Raising a lower bound a few operators at a time: 6 electrons in 5 orbitals of ketene with its C2–O bond stretched to 1.75 Å

Ketene (C₂H₂O, SMILES C=C=O, with its heavy atoms numbered from the left), with its C2–O bond stretched from 1.16 to 1.75 Å. It lies in the yz plane. Bond lengths in Å: C1–C2 1.29. We keep 6 electrons in 5 localized RHF/6-31G orbitals, and freeze the other 16. Filled in the mean field: 1 = py(O), 2 = px(O), 3 = πx(C1–C2). Empty: 4 = py(C2), 5 = πx*(C1–C2).

Let a_p and b_p remove an up and a down electron from orbital p, and E_pq = a_p†a_q + b_p†b_q. Then H = Σ h_pq E_pq + ½ Σ (pq|rs) (E_pq E_rs − δ_qr E_ps) is defined by these rounded integrals, with h_pq = h_qp and (pq|rs) = (qp|rs) = (rs|pq). Any others are set to zero. That can drop small repulsion integrals, apart from their mean field, which we add to h. With that and the rounding, this H is only a model of the active space. Energies are in millihartree.
h11 = −2913, h22 = −2953, h33 = −1811, h44 = −1913, h55 = −1587, h14 = 229, h23 = −52, h25 = −162, h35 = 223
(11|11) = 715, (11|22) = 666, (11|33) = 223, (11|44) = 323, (11|55) = 251, (22|22) = 761, (22|33) = 218, (22|44) = 305, (22|55) = 249, (33|33) = 466, (33|44) = 423, (33|55) = 472, (44|44) = 583, (44|55) = 455, (55|55) = 501
(12|12) = 36, (14|14) = 46, (15|15) = 2, (23|23) = 2, (24|24) = 3, (25|25) = 16, (34|34) = 14, (35|35) = 142, (45|45) = 18
(11|14) = −113, (11|23) = 6, (11|25) = 64, (11|35) = −57, (22|14) = −104, (22|23) = 5, (22|25) = 80, (22|35) = −56, (33|14) = 43, (33|23) = −2, (33|25) = −29, (33|35) = 3, (44|14) = 55, (44|23) = 11, (44|25) = −15, (44|35) = −105, (55|14) = 43, (55|25) = −28, (55|35) = −14
(12|15) = 5, (12|24) = −9, (12|45) = −3, (13|34) = 3, (13|45) = −3, (14|23) = 2, (14|25) = −22, (14|35) = −11, (15|24) = −2, (15|34) = −3, (15|45) = 4, (23|35) = −17, (25|35) = −5, (34|45) = −14

E₀ is the lowest energy of this finite-basis H for N↑ = 3 up and N↓ = 3 down electrons. Write u_p = a_p†a_p and d_p = b_p†b_p for the occupations. ⟨H⟩ is linear in the moments, the expectation values of normal-ordered products, which make up the reduced density matrices (RDMs). As H is real, we can take the state to be real, so that a product and its adjoint have the same moment. We also average every state over exchanging up and down, so that ⟨d1⟩ = ⟨u1⟩ and so on. Minimizing ⟨H⟩ over all values of the moments that meet a chosen set of necessary conditions is a semidefinite program, and gives a lower bound (the variational 2-RDM method, or bootstrap).

The N-representability conditions that we impose are:
- Sum rules: ⟨(N↑ − 3)X⟩ = ⟨(N↓ − 3)X⟩ = 0, where X is 1, a_p†a_q or b_p†b_q.
- Box bounds: a product of occupations has a moment between 0 and 1, and any other moment is within ±0.5.
- ⟨A†A⟩ ≥ 0 for each single operator A that is a product of one or two creators or annihilators.
- The square O†O has ⟨O†O⟩ ≥ 0 for every real combination O of the operators in a chosen basis, so that their moment matrix ⟨A†B⟩ is positive semidefinite. It has a block for each way of changing N↑ and N↓, up to exchanging them: a†a (with b†b and 1), a†b, aa, ba, a†a†, a†b†, a and a†. Complete blocks give the P (pair), Q (hole pair) and G (particle–hole) conditions.

This H is small enough to diagonalize, so we do that first. To make a trial state, we take the main kets of the exact lowest state, and optimize and round their amplitudes. This trial state, which we don't normalize, gives an upper bound. In its kets, pq creates the singlet pair a_p†b_q† + a_q†b_p†, and pp creates a_p†b_p†.
ψ = 500|11 22 33⟩ − 99|11 22 55⟩ − 22|22 33 44⟩ + 15|14 22 33⟩ − 9|11 22 44⟩ + 9|14 25 33⟩ − 8|11 23 55⟩ − 5|11 33 55⟩ − 4|13 22 45⟩ + 4|22 44 55⟩ + 3|14 22 35⟩ − 3|14 22 55⟩ − 3|25 33 44⟩
Its energy is U ≈ −9092.646, and its correlation energy, counted from its first ket, is 33. The orbitals hold 1.99, 2.00, 1.92, 0.01 and 0.08 electrons. By the gap we mean U minus the lower bound, and by a gain or loss a rise or fall of the lower bound. We also solve with complete blocks beforehand, and use that bound and E₀ to judge our progress and decide when to stop.

We start from 36 operators, and add 20 by a quick search that, after each solve, takes the candidate with the highest estimated gain per operator. That gives this basis:
Complete blocks: a, a†
Block a†a: 1, u1, a1†a4, u2, a2†a3, a2†a5, u3, a3†a5, a4†a1, u4, u5, d1, d2, b2†b3, b2†b5, d3, b3†b5, d4, d5
Block a†b: a1†b1, a1†b4, a1†b5, a2†b2, a2†b5, a3†b3, a3†b4, a3†b5, a4†b4, a5†b3, a5†b4, a5†b5
Block ba: b1a1, b2a2, b3a3, b5a3, b4a4, b5a5
Block a†b†: a1†b1†, a1†b4†, a2†b2†, a2†b5†, a3†b3†, a4†b1†, a4†b4†, a5†b3†, a5†b5†
The bound is then −9130.9.

At each step we look for single operators or small groups that would rule out the current minimizer, and shortlist them, mainly by cheap estimates that use ψ. We try each candidate by solving again, and keep the one that raises the bound most per operator. Those that we show or work through are picked afterwards: the winner, and a sample that favours large gains and violations. Choices are made before rounding, and ties or very near ties are broken arbitrarily. Gains, losses and computed bounds follow from the rounded gaps, so a very small gain or loss shows as zero. Moments, matrix entries, weights and other diagnostics are each rounded from unrounded values, so they can disagree in the last digits, or show as zero when small. Numbers are computed in floating point unless they are called proved. Proved bounds are rounded outwards, and the windows between them come from the printed numbers, as do percentages. By the minimizer we mean the optimal moments, taken near their analytic centre if they aren't unique.

In tables, O combines the new operators, and perhaps some already in the basis, so that its square has a negative average at the minimizer.

Steps 1 to 7, showing only what we keep:
step | gap | add | O | ⟨O†O⟩ | in ψ | gain
1 | 38.3 | b4†b1 | b2†b5 + 0.9 a2†a5 − 0.6 b2†b3 − 0.4 a4†a1 − 0.4 b4†b1 | −0.091 | 0.27 | 11.3
2 | 26.97 | b5†b3 | a3†a5 − 0.5 a1†a4 + 0.3 b5†b3 − 0.2 b4†b1 | −0.055 | 0.036 | 8.33
3 | 18.64 | a5†b2 | a1†b4 + 0.4 a5†b2 | −0.24 | 0.16 | 4.30
4 | 14.34 | b5†b2 | a1†a4 + 0.5 u5 − 0.45 d2 + 0.4 u3 − 0.1 b5†b2 | −0.0072 | 0.010 | 2.85
5 | 11.49 | a5†a2 | a1†a4 + 0.4 u5 − 0.4 d2 + 0.33 u3 − 0.1 a5†a2 + 0.06 b4†b1 | −0.0066 | 0.0090 | 2.11
6 | 9.38 | a5†a3 | a3†a5 + 0.9 b3†b5 − 0.5 b2†b5 + 0.2 a5†a3 + 0.2 b5†b3 | −0.010 | 0.0011 | 1.46
7 | 7.92 | a1†a4†, a2†a5† | a1†a4† − a2†a5† | −1.0 | <0.01 | 2.00

The dual solution is a certificate: it writes ⟨H⟩ as the bound plus nonnegative terms, such as weighted squares. A term's slack is its value in ψ, so the slacks add up to the gap and show where the bound, or ψ, falls short. In a tight certificate, an operator's square can therefore have a large weight only if the operator nearly annihilates ψ. A certificate's split into squares isn't unique, so squares that we quote in different places can come from different splits. If a square averages to −v at the minimizer, forcing it up to zero should raise the bound by about kv²/2, where k is its stiffness. A new operator often gains more than that, since it allows other squares too. One extra solve gives the stiffness of every square: 1/k = gᵀ(∇²Φ)⁻¹g, where g is the gradient of that average with respect to the independent moments, and Φ = −μ Σ log det is the interior-point solver's barrier, summed over the blocks and scalar inequalities, at the central path's point with μ = gap/200.

Step 8. The gap is 5.92. We try 30 candidates, and show 9.
The off-diagonal moments that lower the minimizer's energy most, relative to ψ, are ⟨d2a2†a5⟩ = −0.017 (0.001 in ψ; coefficient 320 in ⟨H⟩, counting every term with this moment), ⟨u1a2†a5⟩ = −0.023 (0.001 in ψ; coefficient 236 in ⟨H⟩), ⟨d1a2†a5⟩ = −0.022 (0.001 in ψ; coefficient 256 in ⟨H⟩) and ⟨a3†a5⟩ = −0.004 (0.000 in ψ; coefficient 892 in ⟨H⟩).
add | lowest eigenvector of the enlarged matrix | eigenvalue −v | eigenvector's square in ψ | k | kv²/2 | gain
a3†a2, b1†b4 | 0.6 a1†a4 + 0.6 b1†b4 + 0.4 a3†a2 − 0.1 d2 + … | −0.023 | 0.010 | 820 | 0.22 | 0.97
b1†b4 | 0.6 a1†a4 + 0.6 b1†b4 − 0.2 u2 − 0.2 d2 + … | −0.012 | 0.0035 | 6500 | 0.47 | 0.58
b1†b4, b3†b2 | 0.6 b1†b4 + 0.6 a1†a4 + 0.4 b3†b2 − 0.1 u2 + … | −0.023 | 0.010 | 820 | 0.22 | 0.97
a2†b4 | 0.8 a2†b4 + 0.4 a1†b5 + 0.4 a3†b4 + 0.3 a5†b4 | −0.0055 | 0.00033 | 4200 | 0.06 | 0.37
a4†b1 | 0.6 a3†b5 − 0.5 a1†b4 + 0.4 a2†b5 + 0.07 a4†b1 + … | −0.0044 | 0.0018 | 24000 | 0.23 | 0.29
b4a1 | 0.8 b4a4 + 0.5 b5a5 + 0.3 b4a1 − 0.2 b5a3 + … | −0.0021 | 0.0012 | 32000 | 0.07 | 0.17
b5a2 | 0.8 b4a4 + 0.4 b5a2 − 0.3 b5a3 + 0.04 b1a1 + … | −0.0092 | 0.0065 | 150 | 0.01 | 0.03
a1†a2†, a4†a5† | a1†a2† − 0.05 a4†a5† | −0.0025 | 0.0011 | 120000 | 0.38 | 0.92
a1†b2†, a2†b1† | 0.7 a1†b2† + 0.7 a2†b1† | −0.010 | 0.0003 | 9100 | 0.46 | 0.46
We keep b1†b4, which moves an electron from py(C2) to py(O). Since b1†b4 puts an electron into the nearly full py(O), it nearly annihilates ψ, and its square averages to only 0.0037 there. The new certificate has b1†b4 in the square of b1†b4 + 0.79 u5 + 0.78 u3 − 1.93 + …, with weight 174.

Step 9. The gap is 5.34. We try 29 candidates, and show 8.
Slack in each block or other part of the certificate, leaving out any that rounds to zero: single operators 0.5, a†a 3.7, a†b 0.7, ba 0.2, a†b† 0.2.
Terms with most slack, taking at most one from each block: the square of u3 + d3 + 0.97 u5 − 1.98 + … with weight 95 has 2.6.
The minimizer has ⟨a3†b3†b4a4⟩ = −0.0499 (−0.017 in ψ; coefficient 28 in ⟨H⟩), ⟨d4a1†a4⟩ = −0.0084 (−0.002 in ψ; coefficient 220 in ⟨H⟩), ⟨a1†b4†b5a5⟩ = −0.0045 (0.000 in ψ; coefficient 16 in ⟨H⟩), ⟨u1d4⟩ = 0.016, ⟨u3d3⟩ = 0.956, ⟨u4d4⟩ = 0.0058, ⟨u5d5⟩ = 0.0377, ⟨a1†b4†b3a3⟩ = 0.001, ⟨a3†b3†b5a5⟩ = −0.1894 and ⟨a4†b4†b5a5⟩ = 0.0100. For O = b4a4 + b5a5 + 0.7 b1a4 + 0.25 b3a3,
⟨O†O⟩ = ⟨u4d4⟩ + ⟨u5d5⟩ + 0.49⟨u1d4⟩ + 0.0625⟨u3d3⟩ + 2⟨a4†b4†b5a5⟩ + 1.4⟨d4a1†a4⟩ + 0.5⟨a3†b3†b4a4⟩ + 1.4⟨a1†b4†b5a5⟩ + 0.5⟨a3†b3†b5a5⟩ + 0.35⟨a1†b4†b3a3⟩ = 0.1111 (diagonal) − 0.1174 (cross terms) = −0.0063, against 0.0027 in ψ.
Adding b1a4 would give the enlarged matrix the lowest eigenvalue −0.0037, whose eigenvector's square has stiffness 28000, which suggests a gain of 0.19. It gains 0.43.
Other candidates:
add | eigenvector | −v | in ψ | k | kv²/2 | gain
a3†a2 | 0.7 a1†a4 + 0.5 a3†a2 + 0.4 b1†b4 − 0.1 d2 + … | −0.016 | 0.012 | 680 | 0.09 | 0.39
b3†b2 | 0.7 b1†b4 + 0.5 b3†b2 + 0.4 a1†a4 − 0.1 u2 + … | −0.016 | 0.012 | 680 | 0.09 | 0.39
a4†b1 | 0.6 a1†b4 − 0.5 a3†b5 − 0.4 a2†b5 − 0.06 a4†b1 + … | −0.0034 | 0.0014 | 34000 | 0.20 | 0.34
b4a1 | 0.7 b4a4 + 0.5 b5a5 + 0.4 b4a1 − 0.3 b5a3 + … | −0.0037 | 0.00084 | 28000 | 0.19 | 0.43
a1†a2†, a4†a5† | a1†a2† − 0.04 a4†a5† | −0.0019 | 0.00074 | 120000 | 0.22 | 0.73
a1†b2†, a2†b1†, a4†b5† | 0.7 a1†b2† + 0.7 a2†b1† − 0.06 a4†b5† | −0.013 | 0.0021 | 12000 | 1.0 | 1.48
a3†b2† | 0.6 a5†b3† − 0.6 a3†b2† − 0.4 a2†b5† − 0.3 a2†b2† + … | −0.0014 | 0.00028 | 71 | <0.01 | 0.08
We keep a1†b2†, a2†b1† and a4†b5†. To see why a1†b2† and a4†b5† go together, note that a1†b2†|14 25 33⟩ = a4†b5†|11 22 33⟩. These kets have amplitudes 9 and 500 in ψ, so they cancel in a1†b2† − 0.018 a4†b5†. Its square averages to 0.000041 in ψ, against 0.00034 for a1†b2† alone. The new certificate has a4†b5† in the square of a1†b2† + 0.05 a2†b1† − 0.025 a4†b5†, with weight 817, and its cross terms with a4†b5† supply −40 of the coefficient −88 of ⟨a1†b2†b5a4⟩ in ⟨H⟩.

Step 10. The gap is 3.86. We try 31 candidates, and show 11.
Terms with most slack: the square of u3 + d3 + 0.98 u5 − 1.83 + … with weight 85 has 1.5; the square of a1†b4 − 0.34 a4†b4 + 0.15 a2†b2 + 0.1 a3†b5 + … with weight 144 has 0.43.
(a) The minimizer has ⟨u1d2⟩ = 0.982 (0.996 in ψ) and ⟨u4⟩ = 0.018 (0.004 in ψ). For A = a2†b1†, B = a1†b2† and C = a2†b4†,
⟨A†A⟩ = 1 − ⟨u1⟩ − ⟨u2⟩ + ⟨u1d2⟩ = 0.0005
⟨A†B⟩ = ⟨a1†b2†b1a2⟩ = 0.0005, ⟨B†B⟩ = 1 − ⟨u1⟩ − ⟨u2⟩ + ⟨u1d2⟩ = 0.001
⟨A†C⟩ = −⟨a1†a4⟩ + ⟨d2a1†a4⟩ = 0.0042, ⟨B†C⟩ = ⟨a1†b2†b4a2⟩ = 0.0037, ⟨C†C⟩ = 1 − ⟨u2⟩ − ⟨u4⟩ + ⟨u2d4⟩ = 0.007
So O = A + 0.8B − 0.8C has ⟨O†O⟩ = −0.0050, against 0.00082 in ψ.
Adding a2†b4† would give eigenvalue −0.0030 and stiffness 47000, so we expect 0.21. It gains 0.48.
(b) The minimizer has ⟨u1d2⟩ = 0.982 (0.996 in ψ). For A = a1†b2† and B = a4†b2†,
⟨A†A⟩ = 1 − ⟨u1⟩ − ⟨u2⟩ + ⟨u1d2⟩ = 0.0005
⟨A†B⟩ = −⟨a1†a4⟩ + ⟨d2a1†a4⟩ = 0.0042, ⟨B†B⟩ = 1 − ⟨u2⟩ − ⟨u4⟩ + ⟨u2d4⟩ = 0.007
So O = A − 0.5B has ⟨O†O⟩ = −0.0020, against 0.00040 in ψ.
Adding a4†b2† would give eigenvalue −0.0027 and stiffness 49000, so we expect 0.18. It gains 0.64.
Gains from other candidates: a3†a2 → 0.29; a1†b2 → 0.06; a4†b1 → 0.26; a4†b3 → 0.01; b4a1 → 0.29; a1†a2†, a1†a5† and a3†a4† → 0.87; a1†a2† and a4†a5† → 1.12; a4†b2† and a5†b1† → 0.86; a4†b3† → 0.01.
We keep a4†b2†, which puts a pair into px(O) and py(C2). Since a4†b2† puts an electron into the nearly full px(O), it nearly annihilates ψ, and its square averages to only 0.0007 there. The new certificate has a4†b2† in the square of a1†b2† − 0.21 a4†b2† + 0.13 a2†b1† + …, with weight 810, and its cross terms with a4†b2† supply 334 of the coefficient 916 of ⟨a1†a4⟩ in ⟨H⟩.

Step 11. The gap is 3.22. We try 31 candidates, and show 9.
(a) The minimizer has ⟨a3†b3†b4a4⟩ = −0.0455 (−0.017 in ψ; coefficient 28 in ⟨H⟩), ⟨a1†b4†b5a5⟩ = −0.0030 (−0.0001 in ψ; coefficient 16 in ⟨H⟩), ⟨u1d4⟩ = 0.0085, ⟨u3d3⟩ = 0.958, ⟨u4d4⟩ = 0.0051, ⟨u5d5⟩ = 0.0378, ⟨d4a1†a4⟩ = −0.0041, ⟨a1†b4†b3a3⟩ = 0.0016, ⟨a3†b3†b5a5⟩ = −0.1899 and ⟨a4†b4†b5a5⟩ = 0.0091. For O = b5a5 + 0.5 b1a4 + 0.5 b4a4 + 0.22 b3a3,
⟨O†O⟩ = ⟨u5d5⟩ + 0.25⟨u1d4⟩ + 0.25⟨u4d4⟩ + 0.0484⟨u3d3⟩ + ⟨a1†b4†b5a5⟩ + ⟨a4†b4†b5a5⟩ + 0.44⟨a3†b3†b5a5⟩ + 0.5⟨d4a1†a4⟩ + 0.22⟨a1†b4†b3a3⟩ + 0.22⟨a3†b3†b4a4⟩ = 0.08757 (diagonal) − 0.08916 (cross terms) = −0.00159, against 0.0011 in ψ.
Adding b1a4 would give eigenvalue −0.0015 and stiffness 43000, so we expect 0.05. It gains 0.13.
(b) The minimizer has ⟨a1†a2†a4a3⟩ = 0.022 (0.000 in ψ; coefficient −8 in ⟨H⟩). For A = a1†a4 and B = a3†a2,
⟨A†A⟩ = ⟨u4⟩ − ⟨u1u4⟩ = 0.0088
⟨A†B⟩ = −⟨a1†a2†a4a3⟩ = −0.0220, ⟨B†B⟩ = ⟨u2⟩ − ⟨u2u3⟩ = 0.037
So O = A + 0.5B has ⟨O†O⟩ = −0.0040, against 0.013 in ψ.
Adding a3†a2 would give eigenvalue −0.010 and stiffness 760, so we expect 0.04. It gains 0.21.
(c) The minimizer has ⟨u1u2⟩ = 0.986 (0.996 in ψ) and ⟨a1†a2†a5a4⟩ = 0.046 (0.017 in ψ; coefficient −80 in ⟨H⟩). For A = a1†a2† and B = a4†a5†,
⟨A†A⟩ = 1 − ⟨u1⟩ − ⟨u2⟩ + ⟨u1u2⟩ = 0
⟨A†B⟩ = ⟨a1†a2†a5a4⟩ = 0.046, ⟨B†B⟩ = 1 − ⟨u4⟩ − ⟨u5⟩ + ⟨u4u5⟩ = 0.95
So O = A − 0.05B has ⟨O†O⟩ = −0.0022, against 0.0010 in ψ.
Adding a1†a2† and a4†a5† would give eigenvalue −0.0022 and stiffness 200000, so we expect 0.48. They gain 1.03, though neither helps alone.
Gains from other candidates: a4†b1 → 0.24; a4†b2 → 0.01; a1†a2†, a1†a5† and a3†a4† → 0.74; a1†b5† → 0.23; a3†b1† → 0.11; a5†b2† → 0.23.
We keep a1†a2† and a4†a5†. Note that a1†a2†|14 25 33⟩ = a4†a5†|11 22 33⟩. These kets have amplitudes 9 and 500 in ψ, so they cancel in a1†a2† − 0.018 a4†a5†. Its square averages to 0.000041 in ψ, against 0.00034 for a1†a2† alone. The new certificate has a4†a5† in the square of a1†a2† − 0.022 a4†a5†, with weight 1028, and its cross terms with a4†a5† supply −45 of the coefficient −80 of ⟨a1†a2†a5a4⟩ in ⟨H⟩.

Step 12. The gap is 2.190. We try 30 candidates, and show 9.
Terms with most slack: the square of a2†a5 + b2†b5 + 0.66 a3†a5 + 0.66 b3†b5 + … with weight 78 has 0.6; the square of a1†b4 − 0.45 a4†b4 + 0.21 a1†b1 − 0.07 a5†b5 + … with weight 137 has 0.39.
(a) The minimizer has ⟨a1†a2†a4a3⟩ = 0.024 (0.000 in ψ; coefficient −8 in ⟨H⟩), ⟨u1⟩ = 0.993, ⟨u2⟩ = 0.997, ⟨u3⟩ = 0.960, ⟨u4⟩ = 0.010, ⟨u1u2⟩ = 0.990 and ⟨u3u4⟩ = 0.006. For O = a1†a2† − 0.5 a3†a4†,
⟨O†O⟩ = [1 − ⟨u1⟩ − ⟨u2⟩ + ⟨u1u2⟩] + 0.25[1 − ⟨u3⟩ − ⟨u4⟩ + ⟨u3u4⟩] − ⟨a1†a2†a4a3⟩ = 0.0000 + 0.0090 − 0.0240 = −0.0150, against 0.010 in ψ.
Adding a3†a4† would give eigenvalue −0.012 and stiffness 430, so we expect 0.031. It gains 0.083.
(b) The minimizer has ⟨a1†b3†b4a5⟩ = 0.05 (0.01 in ψ; coefficient −12 in ⟨H⟩). For A = a1†b4, B = a3†b5, C = a5†b3 and D = a4†b1,
⟨A†A⟩ = ⟨u4⟩ − ⟨u1d4⟩ = 0.0050
⟨A†B⟩ = −⟨a1†b5†b4a3⟩ = −0.0111, ⟨B†B⟩ = ⟨u5⟩ − ⟨u3d5⟩ = 0.0397
⟨A†C⟩ = −⟨a1†b3†b4a5⟩ = −0.0508, ⟨B†C⟩ = −⟨a3†b3†b5a5⟩ = 0.1902, ⟨C†C⟩ = ⟨u3⟩ − ⟨u3d5⟩ = 0.959
⟨A†D⟩ = −⟨a1†b1†b4a4⟩ = 0.054, ⟨B†D⟩ = −⟨a1†b3†b4a5⟩ = −0.051, ⟨C†D⟩ = −⟨a1†b5†b4a3⟩ = −0.011, ⟨D†D⟩ = ⟨u1⟩ − ⟨u1d4⟩ = 0.99
So O = A − 0.9B + 0.23C − 0.1D has ⟨O†O⟩ = −0.0038, against 0.0046 in ψ.
Adding a4†b1 would give eigenvalue −0.0027 and stiffness 35000, so we expect 0.13. It gains 0.213.
(c) The minimizer has ⟨u1a2†a5⟩ = −0.008 (0.001 in ψ; coefficient 236 in ⟨H⟩) and ⟨u1u2⟩ = 0.990 (0.996 in ψ). For A = a1†a2† and B = a1†a5†,
⟨A†A⟩ = 1 − ⟨u1⟩ − ⟨u2⟩ + ⟨u1u2⟩ = 0.0005
⟨A†B⟩ = −⟨a2†a5⟩ + ⟨u1a2†a5⟩ = −0.0033, ⟨B†B⟩ = 1 − ⟨u1⟩ − ⟨u5⟩ + ⟨u1u5⟩ = 0.0053
So O = A + 0.5B has ⟨O†O⟩ = −0.0015, against 0.00039 in ψ.
Adding a1†a5† would give eigenvalue −0.0012 and stiffness 140000, so we expect 0.10. It gains 0.360.
Gains from other candidates: a3†a2 → 0.156; a4†b2 → 0.009; a4†b3 → 0.025; b4a1 → 0.081; a3†a5† → 0.073; a1†b5† → 0.334.
We keep a1†a5†, which puts a pair into py(O) and πx*(C1–C2). The new certificate has a1†a5† in the square of a1†a2† + 0.14 a1†a5† + …, with weight 1047, and its cross terms with a1†a5† supply −291 of the coefficient −648 of ⟨a2†a5⟩ in ⟨H⟩.

Step 13. The gap is 1.830. We try 30 candidates, and show 6.
add | eigenvector | −v | in ψ | k | kv²/2 | gain
a3†a2 | 0.9 a1†a4 + 0.4 a3†a2 − 0.1 b2†b3 − 0.1 d5 + … | −0.0095 | 0.0066 | 690 | 0.031 | 0.149
a4†b1 | 0.7 a1†b4 − 0.6 a3†b5 − 0.3 a2†b5 − 0.06 a4†b1 + … | −0.0022 | 0.0017 | 41000 | 0.10 | 0.181
b3a2 | b5a5 + 0.2 b5a3 + 0.2 b3a3 − 0.02 b3a2 + … | −0.00037 | 0.00040 | 18000 | 0.001 | 0.008
a3†a4† | 0.9 a1†a2† − 0.4 a3†a4† + 0.2 a1†a5† + … | −0.011 | 0.0066 | 610 | 0.037 | 0.093
a2†b4† | 0.7 a1†b2† − 0.5 a2†b4† + 0.4 a4†b2† − 0.1 a2†b1† + … | −0.00046 | 0.00042 | 36000 | 0.004 | 0.032
a5†b4† | 0.7 a2†b1† + 0.6 a1†b2† − 0.3 a4†b2† − 0.03 a5†b4† + … | −0.00079 | 0.00052 | 190000 | 0.059 | 0.084
We keep a4†b1, which moves an electron from py(O) to py(C2) and flips its spin. Note that a1†b4|22 33 44⟩ = −a4†b1|11 22 33⟩. These kets have amplitudes −22 and 500 in ψ, so they cancel in a1†b4 − 0.044 a4†b1. Its square averages to 0.00013 in ψ, against 0.0020 for a1†b4 alone. The new certificate has a4†b1 in the square of a1†b4 − 0.41 a4†b4 − 0.22 a3†b5 − 0.04 a4†b1 + …, with weight 143, and its cross terms with a4†b1 supply −2.6 of the coefficient −12 of ⟨a1†b3†b4a5⟩ in ⟨H⟩.

Step 14. The gap is 1.649. We try 30 candidates, and show 12.
(a) The minimizer has ⟨d1a2†a5⟩ = −0.008 (0.001 in ψ; coefficient 256 in ⟨H⟩). For A = a1†b2† and B = a1†b5†,
⟨A†A⟩ = 1 − ⟨u1⟩ − ⟨u2⟩ + ⟨u1d2⟩ = 0.00060
⟨A†B⟩ = −⟨a2†a5⟩ + ⟨d1a2†a5⟩ = −0.00246, ⟨B†B⟩ = 1 − ⟨u1⟩ − ⟨u5⟩ + ⟨u1d5⟩ = 0.0056
So O = A + 0.4B has ⟨O†O⟩ = −0.00047, against 0.00023 in ψ.
Adding a1†b5† would give eigenvalue −0.00060 and stiffness 260000, so we expect 0.047. It gains 0.166.
(b) The minimizer has ⟨a1†a2†a4a3⟩ = 0.022 (0.000 in ψ; coefficient −8 in ⟨H⟩). For A = a1†a4 and B = a3†a2,
⟨A†A⟩ = ⟨u4⟩ − ⟨u1u4⟩ = 0.0059
⟨A†B⟩ = −⟨a1†a2†a4a3⟩ = −0.0219, ⟨B†B⟩ = ⟨u2⟩ − ⟨u2u3⟩ = 0.039
So O = A + 0.5B has ⟨O†O⟩ = −0.0063, against 0.013 in ψ.
Adding a3†a2 would give eigenvalue −0.010 and stiffness 750, so we expect 0.038. It gains 0.158.
Gains from other candidates: a4†a5, b2†b4 and b3†b1 → 0.039; b2†b4, b3†b1 and b5†b4 → 0.054; b3†b2 → 0.158; a4†b3 → 0.041; b1a4 → 0.053; b3a5 → 0.002; a2†a4† → 0.154; a3†a4† → 0.091; a1†b3† → 0.082; a5†b4† → 0.074.
We keep a1†b5†, which puts a pair into py(O) and πx*(C1–C2). The new certificate has a1†b5† in the square of a1†b2† + 0.11 a1†b5† − 0.1 a4†b2† + …, with weight 969, and its cross terms with a1†b5† supply −223 of the coefficient −648 of ⟨a2†a5⟩ in ⟨H⟩.

Step 15. The gap is 1.483. We try 31 candidates, and show 8.
Terms with most slack: the square of a1†a4 + b1†b4 + 0.97 u3 − 2.2 + … with weight 59 has 0.26; the square of a1†b4 − 0.36 a4†b4 + 0.08 a3†b5 + 0.06 a2†b5 + … with weight 167 has 0.13.
add | eigenvector | −v | in ψ | k | kv²/2 | gain
a3†a2 | 0.9 a1†a4 + 0.3 a3†a2 − 0.2 b2†b3 − 0.2 u3 + … | −0.0046 | 0.0037 | 1500 | 0.016 | 0.114
b3†b2 | 0.9 b1†b4 + 0.3 b3†b2 − 0.2 a2†a3 − 0.2 d3 + … | −0.0046 | 0.0037 | 1500 | 0.016 | 0.114
a2†b4, a4†b5 | 0.7 a2†b4 + 0.5 a5†b4 + 0.4 a3†b4 + 0.2 a4†b5 + … | −0.0019 | 0.0016 | 3500 | 0.006 | 0.034
a4†b3 | 0.7 a1†b5 − 0.6 a3†b4 − 0.3 a5†b4 + 0.05 a4†b3 | −0.0014 | 0.0011 | 50000 | 0.049 | 0.050
b5a2 | 0.9 b4a4 + 0.5 b5a3 − 0.2 b5a2 + 0.07 b5a5 + … | −0.00086 | 0.0015 | 5000 | 0.002 | 0.009
a2†a4† | 0.7 a2†a4† + 0.7 a1†a2† − 0.09 a1†a5† + … | −0.00068 | 0.00021 | 380000 | 0.088 | 0.118
a3†a4† | 0.9 a1†a2† − 0.3 a3†a4† + 0.3 a1†a5† + … | −0.0053 | 0.0039 | 1200 | 0.017 | 0.054
a3†b5† | 0.6 a3†b5† + 0.4 a5†b3† − 0.4 a1†b4† − 0.4 a4†b1† + … | −0.00046 | 0.0011 | 43000 | 0.005 | 0.018
We keep a2†a4†, which puts a pair into px(O) and py(C2).

Step 16. The gap is 1.365. We try 31 candidates.
As a check, we then solve for each operator not yet in block a†b, with these gains: a1†b2 → 0.016; a1†b3 → 0.021; a2†b1 → 0.005; a2†b3 → 0.000; a2†b4 → 0.004; a3†b1 → 0.000; a3†b2 → 0.018; a4†b2 → 0.018; a4†b3 → 0.073; a4†b5 → 0.000; a5†b1 → 0.002.
And for each not yet in block ba: b2a1 → 0.000; b3a1 → 0.000; b4a1 → 0.024; b5a1 → 0.000; b1a2 → 0.000; b3a2 → 0.000; b4a2 → 0.000; b5a2 → 0.009; b1a3 → 0.000; b2a3 → 0.000; b4a3 → 0.000; b1a4 → 0.024; b2a4 → 0.000; b3a4 → 0.000; b5a4 → 0.000; b1a5 → 0.000; b2a5 → 0.012; b3a5 → 0.003; b4a5 → 0.000.
And for each not yet in block a†a†: a1†a3† → 0.023; a2†a3† → 0.011; a3†a4† → 0.215; a3†a5† → 0.024.
And for each not yet in block a†b†: a1†b3† → 0.076; a2†b3† → 0.003; a2†b4† → 0.032; a3†b1† → 0.024; a3†b2† → 0.017; a3†b4† → 0.000; a3†b5† → 0.023; a4†b3† → 0.003; a5†b1† → 0.019; a5†b2† → 0.061; a5†b4† → 0.049.
The best of these is also the best of our candidates. We keep a3†a4†, which puts a pair into πx(C1–C2) and py(C2).

Step 17. The gap is 1.150. We try 30 candidates, and show 10.
add | eigenvector | −v | in ψ | k | kv²/2 | gain
a3†a2 | 0.9 b1†b4 + 0.3 a3†a2 − 0.2 b2†b3 − 0.2 u3 + … | −0.0040 | 0.0032 | 3100 | 0.025 | 0.080
b3†b2 | 0.9 a1†a4 + 0.3 b3†b2 − 0.2 a2†a3 − 0.2 d3 + … | −0.0040 | 0.0032 | 3100 | 0.025 | 0.080
a1†b3 | 0.9 a1†b5 − 0.3 a1†b3 − 0.3 a3†b4 − 0.3 a5†b4 | −0.00045 | 0.00082 | 110000 | 0.011 | 0.023
a2†b4, a3†b1, a5†b1 | 0.9 a2†b4 + 0.3 a3†b4 − 0.3 a3†b1 + 0.2 a1†b5 + … | −0.0043 | 0.0027 | 3800 | 0.035 | 0.101
a4†b3 | 0.7 a1†b5 − 0.7 a3†b4 − 0.3 a5†b4 + 0.05 a4†b3 | −0.0014 | 0.0010 | 68000 | 0.067 | 0.076
a1†a3† | 0.7 a1†a3† + 0.7 a1†a2† + 0.3 a2†a4† + 0.1 a1†a5† + … | −0.0013 | 0.00012 | 88000 | 0.074 | 0.080
a1†b3† | 0.7 a1†b3† + 0.7 a1†b2† + 0.2 a1†b5† + 0.1 a4†b2† + … | −0.0013 | 0.00030 | 5.0 | <0.001 | 0.046
a2†b4† | 0.7 a4†b2† − 0.6 a2†b4† + 0.4 a1†b2† + 0.2 a1†b5† + … | −0.00053 | 0.00046 | 62000 | 0.009 | 0.019
a3†b4† | 0.9 a2†b1† + 0.3 a3†b4† − 0.3 a1†b5† − 0.1 a4†b2† + … | −0.0042 | 0.0040 | 5.3 | <0.001 | 0.046
a5†b4† | 0.7 a2†b1† + 0.6 a1†b2† − 0.4 a4†b2† − 0.022 a5†b4† + … | −0.00033 | 0.00021 | 460000 | 0.025 | 0.038
We keep a3†a2, which moves an electron from px(O) to πx(C1–C2).

Step 18. The gap is 1.070. We try 30 candidates, and show 13.
Slack by part: single operators 0.01, a†a 0.47, a†b 0.28, ba 0.07, a†a† 0.04, a†b† 0.20.
Terms with most slack: the square of b3†b5 + 0.67 a3†a5 + 0.34 u3 − 0.31 u4 + … with weight 214 has 0.21; the square of a1†b4 − 0.24 a4†b4 + 0.07 a2†b5 + 0.05 a2†b2 + … with weight 228 has 0.14; the square of a3†b3† + 0.56 a2†b2† + 0.34 a1†b1† + 0.21 a5†b5† + … with weight 136 has 0.08.
(a) The minimizer has ⟨u1a2†a3⟩ = 0.0020 (0.0029 in ψ; coefficient 24 in ⟨H⟩). For A = a1†a2† and B = a1†a3†,
⟨A†A⟩ = 1 − ⟨u1⟩ − ⟨u2⟩ + ⟨u1u2⟩ = 0.0004
⟨A†B⟩ = −⟨a2†a3⟩ + ⟨u1a2†a3⟩ = −0.0014, ⟨B†B⟩ = 1 − ⟨u1⟩ − ⟨u3⟩ + ⟨u1u3⟩ = 0.0003
So O = A + B has ⟨O†O⟩ = −0.0021, against 0.00068 in ψ.
Adding a1†a3† would give eigenvalue −0.0012 and stiffness 100000, so we expect 0.072. It gains 0.061.
(b) The minimizer has ⟨a3†b3†b4a4⟩ = −0.039 (−0.017 in ψ; coefficient 28 in ⟨H⟩) and ⟨a1†b3†b5a4⟩ = 0.027 (0.013 in ψ; coefficient −44 in ⟨H⟩). For A = a1†b5, B = a3†b4 and C = a4†b3,
⟨A†A⟩ = ⟨u5⟩ − ⟨u1d5⟩ = 0.0001
⟨A†B⟩ = −⟨a1†b4†b5a3⟩ = −0.0004, ⟨B†B⟩ = ⟨u4⟩ − ⟨u3d4⟩ = 0.0014
⟨A†C⟩ = −⟨a1†b3†b5a4⟩ = −0.027, ⟨B†C⟩ = −⟨a3†b3†b4a4⟩ = 0.039, ⟨C†C⟩ = ⟨u3⟩ − ⟨u3d4⟩ = 0.96
So O = A − 0.7B + 0.06C has ⟨O†O⟩ = −0.0017, against 0.0016 in ψ.
Adding a4†b3 would give eigenvalue −0.0015 and stiffness 70000, so we expect 0.079. It gains 0.082.
Gains from other candidates: a5†a1, b2†b4 and b3†b4 → 0.090; b2†b4 and b3†b4 → 0.025; b4a1 → 0.016; b5a2 → 0.026; b5a2 and b2a5 → 0.026; b1a3, b5a4 and b4a5 → 0.016; a3†a5† → 0.012; a1†b3†, a3†b1† and a5†b4† → 0.206; a4†b3† → 0.017; a5†b2† → 0.030; a5†b4† → 0.028.
We keep a4†b3, which moves an electron from πx(C1–C2) to py(C2) and flips its spin.

Step 19. The gap is 0.988. We try 29 candidates, and show 11.
(a) The minimizer has ⟨u4a2†a3⟩ = 0.0016 (−0.0001 in ψ; coefficient 44 in ⟨H⟩) and ⟨a1†b3†b4a5⟩ = 0.027 (0.008 in ψ; coefficient −12 in ⟨H⟩). For A = a2†a4, B = a3†a4 and C = b5†b1,
⟨A†A⟩ = ⟨u4⟩ − ⟨u2u4⟩ = 0.0008
⟨A†B⟩ = −⟨u4a2†a3⟩ = −0.0016, ⟨B†B⟩ = ⟨u4⟩ − ⟨u3u4⟩ = 0.0015
⟨A†C⟩ = ⟨a1†b2†b4a5⟩ = 0.010, ⟨B†C⟩ = ⟨a1†b3†b4a5⟩ = 0.027, ⟨C†C⟩ = ⟨u1⟩ − ⟨u1u5⟩ = 0.96
So O = A + B − 0.04C has ⟨O†O⟩ = −0.0023, against 0.0020 in ψ.
Adding a2†a4, a3†a4 and b5†b1 would give eigenvalue −0.0011 and stiffness 120000, so we expect 0.073. They gain 0.062, though none of them helps alone.
(b) The minimizer has ⟨u1a2†a3⟩ = 0.0021 (0.0029 in ψ; coefficient 24 in ⟨H⟩). For A = a1†a2† and B = a1†a3†,
⟨A†A⟩ = 1 − ⟨u1⟩ − ⟨u2⟩ + ⟨u1u2⟩ = 0.0004
⟨A†B⟩ = −⟨a2†a3⟩ + ⟨u1a2†a3⟩ = −0.0013, ⟨B†B⟩ = 1 − ⟨u1⟩ − ⟨u3⟩ + ⟨u1u3⟩ = 0.0006
So O = A + 0.9B has ⟨O†O⟩ = −0.0015, against 0.00064 in ψ.
Adding a1†a3† would give eigenvalue −0.0011 and stiffness 94000, so we expect 0.057. It gains 0.060.
Gains from other candidates: a2†b4 → 0.039; a4†b2 → 0.020; b3a2 → 0.014; b5a2 → 0.018; b5a2 and b2a5 → 0.018; a3†a5† → 0.008; a2†b4† → 0.008; a5†b1† → 0.013; a5†b4† → 0.030.
We keep a1†a3†, which puts a pair into py(O) and πx(C1–C2). The new certificate has a1†a3† in the square of a1†a2† − 0.36 a2†a4† + 0.31 a1†a5† + 0.05 a1†a3† + …, with weight 720, and its cross terms with a1†a3† supply −68 of the coefficient −208 of ⟨a2†a3⟩ in ⟨H⟩.

Step 20. The gap is 0.928. We try 30 candidates, and show 10.
(a) The minimizer has ⟨a4†b4†b5a5⟩ = 0.006364 (0.0034 in ψ; coefficient 36 in ⟨H⟩), ⟨u1d4⟩ = 0.00271, ⟨u3d3⟩ = 0.9602, ⟨u4d4⟩ = 0.00318, ⟨u5d5⟩ = 0.037847, ⟨d4a1†a4⟩ = −0.00186, ⟨a1†b4†b3a3⟩ = 0.00093, ⟨a1†b4†b5a5⟩ = 0.000293, ⟨a3†b3†b4a4⟩ = −0.03193 and ⟨a3†b3†b5a5⟩ = −0.19031. For O = b5a5 − 0.4 b4a1 − 0.35 b4a4 + 0.19 b3a3,
⟨O†O⟩ = ⟨u5d5⟩ + 0.16⟨u1d4⟩ + 0.1225⟨u4d4⟩ + 0.0361⟨u3d3⟩ − 0.8⟨a1†b4†b5a5⟩ − 0.7⟨a4†b4†b5a5⟩ + 0.38⟨a3†b3†b5a5⟩ + 0.28⟨d4a1†a4⟩ − 0.152⟨a1†b4†b3a3⟩ − 0.133⟨a3†b3†b4a4⟩ = 0.073333 (diagonal) − 0.073422 (cross terms) = −0.000089, against 0.00079 in ψ.
Adding b4a1 would give eigenvalue −0.00033 and stiffness 100000, so we expect 0.005. It gains 0.014.
(b) The minimizer has ⟨u5⟩ = 0.0398 (0.0391 in ψ) and ⟨a2†a3⟩ = 0.0034 (0.0028 in ψ; coefficient −208 in ⟨H⟩). For A = a2†b5†, B = a5†b3† and C = a5†b2†,
⟨A†A⟩ = 1 − ⟨u2⟩ − ⟨u5⟩ + ⟨u2d5⟩ = 0.0009
⟨A†B⟩ = ⟨a2†b5†b3a5⟩ = 0.00060, ⟨B†B⟩ = 1 − ⟨u3⟩ − ⟨u5⟩ + ⟨u3d5⟩ = 0.0005
⟨A†C⟩ = ⟨a2†b5†b2a5⟩ = 0.00085, ⟨B†C⟩ = −⟨a2†a3⟩ + ⟨d5a2†a3⟩ = −0.00020, ⟨C†C⟩ = 1 − ⟨u2⟩ − ⟨u5⟩ + ⟨u2d5⟩ = 0.0009
So O = A − 0.9B − 0.8C has ⟨O†O⟩ = −0.00085, against 0.00033 in ψ.
Adding a5†b2† would give eigenvalue −0.00056 and stiffness 230000, so we expect 0.036. It gains 0.055.
Gains from other candidates: a4†b2 → 0.024; a5†b1 → 0.016; b5a2 → 0.001; b2a5 → 0.000; a3†a5† → 0.042; a1†b3† and a5†b4† → 0.090; a3†b1† → 0.013; a3†b5† → 0.041.
We keep a5†b2†, which puts a pair into px(O) and πx*(C1–C2). The new certificate has a5†b2† in the square of a2†b2† + 0.72 a5†b3† + 0.55 a5†b2† − 0.3 a4†b1† + …, with weight 122, and its cross terms with a5†b2† supply −97 of the coefficient −208 of ⟨a2†a3⟩ in ⟨H⟩.

Step 21. The gap is 0.873. We try 47 candidates, and show 10.
(a) The minimizer has ⟨a1†b3†b4a5⟩ = 0.027 (0.008 in ψ; coefficient −12 in ⟨H⟩). For A = a1†b2†, B = a3†b1† and C = a4†b5†,
⟨A†A⟩ = 1 − ⟨u1⟩ − ⟨u2⟩ + ⟨u1d2⟩ = 0.0005
⟨A†B⟩ = ⟨a1†b2†b1a3⟩ = 0, ⟨B†B⟩ = 1 − ⟨u1⟩ − ⟨u3⟩ + ⟨u1d3⟩ = 0.0008
⟨A†C⟩ = ⟨a1†b2†b5a4⟩ = 0.021, ⟨B†C⟩ = ⟨a1†b3†b4a5⟩ = 0.027, ⟨C†C⟩ = 1 − ⟨u4⟩ − ⟨u5⟩ + ⟨u4d5⟩ = 0.96
So O = A + B − 0.05C has ⟨O†O⟩ = −0.0011, against 0.00088 in ψ.
Adding a3†b1† would give eigenvalue −0.00060 and stiffness 0.038, so we expect less than 0.001. It gains 0.000.
(b) The minimizer has ⟨a1†b3†b4a5⟩ = 0.027 (0.008 in ψ; coefficient −12 in ⟨H⟩). For A = a1†b3†, B = a2†b1†, C = a5†b4† and D = a4†b3†,
⟨A†A⟩ = 1 − ⟨u1⟩ − ⟨u3⟩ + ⟨u1d3⟩ = 0.00081
⟨A†B⟩ = ⟨a1†b2†b1a3⟩ = 0, ⟨B†B⟩ = 1 − ⟨u1⟩ − ⟨u2⟩ + ⟨u1d2⟩ = 0.00054
⟨A†C⟩ = ⟨a1†b3†b4a5⟩ = 0.0268, ⟨B†C⟩ = ⟨a1†b2†b5a4⟩ = 0.0208, ⟨C†C⟩ = 1 − ⟨u4⟩ − ⟨u5⟩ + ⟨u4d5⟩ = 0.96
⟨A†D⟩ = −⟨a1†a4⟩ + ⟨d3a1†a4⟩ = −0.001, ⟨B†D⟩ = ⟨a1†b2†b4a3⟩ = 0, ⟨C†D⟩ = ⟨a3†b4†b5a4⟩ = 0.00, ⟨D†D⟩ = 1 − ⟨u3⟩ − ⟨u4⟩ + ⟨u3d4⟩ = 0.04
So O = A + B − 0.05C + 0.03D has ⟨O†O⟩ = −0.0010, against 0.00085 in ψ.
Adding a1†b3†, a4†b3† and a5†b4† would give eigenvalue −0.0012 and stiffness 0.062, so we expect less than 0.001. They gain 0.100, and separately they gain 0.001, 0.013 and 0.017.
Gains from other candidates: a4†a5, b2†b4 and b5†b4 → 0.001; a2†b4 and a4†b5 → 0.011; a5†b1 → 0.016; b3a2 → 0.006; a3†a5† → 0.002; a2†b4† → 0.006; a3†b1† and a5†b4† → 0.041; a5†b4† → 0.017.
We keep a1†b3†, a4†b3† and a5†b4†.

Step 22. The gap is 0.773. We try 30 candidates, and show 6.
Slack by part: single operators 0.01, a†a 0.29, a†b 0.14, ba 0.04, a†a† 0.05, a†b† 0.24.
Terms with most slack: the square of b3†b5 + 0.92 a3†a5 + 0.64 u3 − 0.48 d3 + … with weight 178 has 0.17; the square of a1†b2† + 0.63 a1†b3† + 0.25 a1†b5† + 0.13 a4†b2† + … with weight 243 has 0.07.
add | eigenvector | −v | in ψ | k | kv²/2 | gain
b3†b2 | 0.6 u3 − 0.6 d3 − 0.3 u5 + 0.07 b3†b2 + … | −0.00010 | 0.00029 | 730000 | 0.004 | 0.008
a2†b4 | 0.7 a2†b4 + 0.6 a1†b5 − 0.5 a3†b4 + 0.03 a4†b3 + … | −0.00064 | 0.00033 | 22 | <0.001 | 0.003
b4a1 | 0.9 b4a4 + 0.3 b4a1 − 0.3 b5a3 + 0.2 b5a5 + … | −0.00017 | 0.00026 | 490000 | 0.007 | 0.016
b3a5 | 0.9 b4a4 − 0.2 b5a3 − 0.2 b3a5 + 0.1 b5a5 + … | −0.000051 | 0.00031 | 1000000 | 0.001 | 0.003
a3†b1† | 0.7 a3†b1† + 0.7 a1†b3† + 0.2 a4†b2† + 0.1 a1†b5† + … | −0.00067 | 0.00078 | 0.61 | <0.001 | 0.041
a5†b1† | 0.7 a4†b2† − 0.4 a2†b1† − 0.4 a1†b2† − 0.3 a5†b1† + … | −0.00022 | 0.00023 | 280000 | 0.007 | 0.014
We keep a3†b1†, which puts a pair into py(O) and πx(C1–C2). The new certificate has a3†b1† in the square of a1†b3† + 0.95 a3†b1† − 0.28 a2†b1† − 0.04 a4†b5† + …, with weight 60, and its cross terms with a3†b1† supply −5.1 of the coefficient −12 of ⟨a1†b3†b4a5⟩ in ⟨H⟩.

With 28 operators added, the bound is −9093.378 and the gap is 0.732. We stop here, because little is left to gain in this way.

To judge what completing one block would gain, we can add up kv²/2 over the negative eigenvectors that it would have at the last minimizer:
block | lowest eigenvalue | Σ kv²/2 | gain
a†a | −0.0022 | 0.003 | 0.135
a†b | −0.00092 | <0.001 | 0.086
aa | 0.0006 | 0 | 0.000
ba | −0.0017 | <0.001 | 0.071
a†a† | −0.000049 | 0.001 | 0.003
a†b† | −0.00078 | <0.001 | 0.040
Completing every block, which gives all of P, Q and G, would leave a gap of 0.421. Adding the T1 and T2 conditions as well, ⟨O†O + OO†⟩ ≥ 0 for every cubic O, would leave 0.158.

To see which of the first 18 choices still matter, we take each out of the final basis in turn:
operators | gain when added | loss if removed now
b4†b1 | 11.3 | 0.223
b5†b3 | 8.33 | 0.482
a5†b2 | 4.30 | 0.015
b5†b2 | 2.85 | 0.123
a5†a2 | 2.11 | 0.126
a5†a3 | 1.46 | 0.486
a1†a4†, a2†a5† | 2.00 | 2.000
b1†b4 | 0.58 | 0.119
a1†b2†, a2†b1†, a4†b5† | 1.48 | 2.49
a4†b2† | 0.64 | 0.262
a1†a2†, a4†a5† | 1.03 | 1.545
a1†a5† | 0.360 | 0.365
a4†b1 | 0.181 | 0.041
a1†b5† | 0.166 | 0.179
a2†a4† | 0.118 | 0.274
a3†a4† | 0.215 | 0.211
a3†a2 | 0.080 | 0.023
a4†b3 | 0.082 | 0.013

Call an orbital full if it holds over 1.5 electrons in ψ, empty if under 0.5, and otherwise half-full. This is what the bound loses when a whole class of operators is taken out of the basis, leaving aside the constant and any linear operators:
takes electrons from | puts them into | operators | loss
full | full | 12 | 69.5
empty | full | 11 | 60.9
full | empty | 10 | 17.88
empty | empty | 7 | 48.7
full, full | – | 3 | 0.669
empty, full | – | 1 | 2.43
empty, empty | – | 2 | 17.05
– | full, full | 9 | 76.5
– | empty, full | 13 | 54.2
– | empty, empty | 5 | 3.09

A cheaper search takes the candidate with the highest score per operator at each step, without trying the others. Let −v be the lowest eigenvalue that the candidate's block would have at the minimizer, and s the average in ψ of that eigenvector's square. From the same start, each score picks up to 13 operators, and stops sooner if it finds no candidate that fits. These are its picks, and the gap after each:
By the violation v: a1†a4† and a2†a5† → 36.3; a5†b2 → 30.9; b4†b1 → 20.02; b5†b3 → 12.34; b5a2 → 12.01; b3†b2 → 11.40; b5†b2 → 8.88; b1†b4 → 7.28; a2†b4 → 7.05; a3†b5† → 6.42; a1†b2† and a2†b1† → 5.79.
By the relative violation v/(v + s): a5†b2† → 37.5; a1†b2 → 37.0; a3†b5† → 33.0; a1†b3 → 32.4; a2†b3 → 31.8; a2†b4 → 31.6; a2†b1 → 30.8; a2†b3† → 28.64; b3a5 → 28.08; b1†b4 → 23.09; a5†a3 → 18.77; b4a1 → 18.38; a3†b2 → 18.20.
By their product v²/(v + s): a1†a4† and a2†a5† → 36.3; a5†b2 → 30.9; b3†b2 → 29.18; b5†b3 → 20.80; b5a2 → 20.71; a5†a2, b1†b4 and b5†b2 → 7.55; a2†b4 → 7.30; a3†b5† → 6.72; a1†b2† and a2†b1† → 6.06.
The search above left 3.22 after 13 operators.

The sum-of-squares certificate for the conditions that we chose, rounded to rational numbers and verified in exact arithmetic, proves E₀ ≥ −9093.378. These are some of its main squares:
weight | operator | slack
736 | a1†b1† − 0.2 a4†b1† − 0.2 a1†b4† + 0.03 a4†b4† + … | 0.03
253 | a3†b3† + 0.2 a5†b5† + 0.15 a5†b3† − 0.14 a2†b5† + … | 0.04
211 | b3†b5 + 0.76 a3†a5 + 0.56 u3 − 0.33 d3 + … | 0.14
113 | b2†b5 − 0.76 b1†b4 − 0.47 a1†a4 + 0.67 + … | 0.04
70 | a3†b5 + 0.47 a4†b4 − 0.38 a5†b5 + 0.34 a2†b5 + … | 0.04
38 | a3†a5 + 0.33 b1†b4 − 0.28 a2†a3 − 0.4 + … | 0.01
Note that a1†b1†|22 33 44⟩ = a4†b4†|11 22 33⟩. These kets have amplitudes −22 and 500 in ψ, so they cancel in a1†b1† + 0.044 a4†b4†. Its square averages to 0.000070 in ψ, against 0.0020 for a1†b1† alone.

With the trial state, we have proved −9093.378 ≤ E₀ ≤ −9092.645, a window of 0.733, or 2.2% of ψ's correlation energy. Our earlier diagonalization gave E₀ ≈ −9092.804, so the lower bound is off by 0.574 and the upper by 0.159.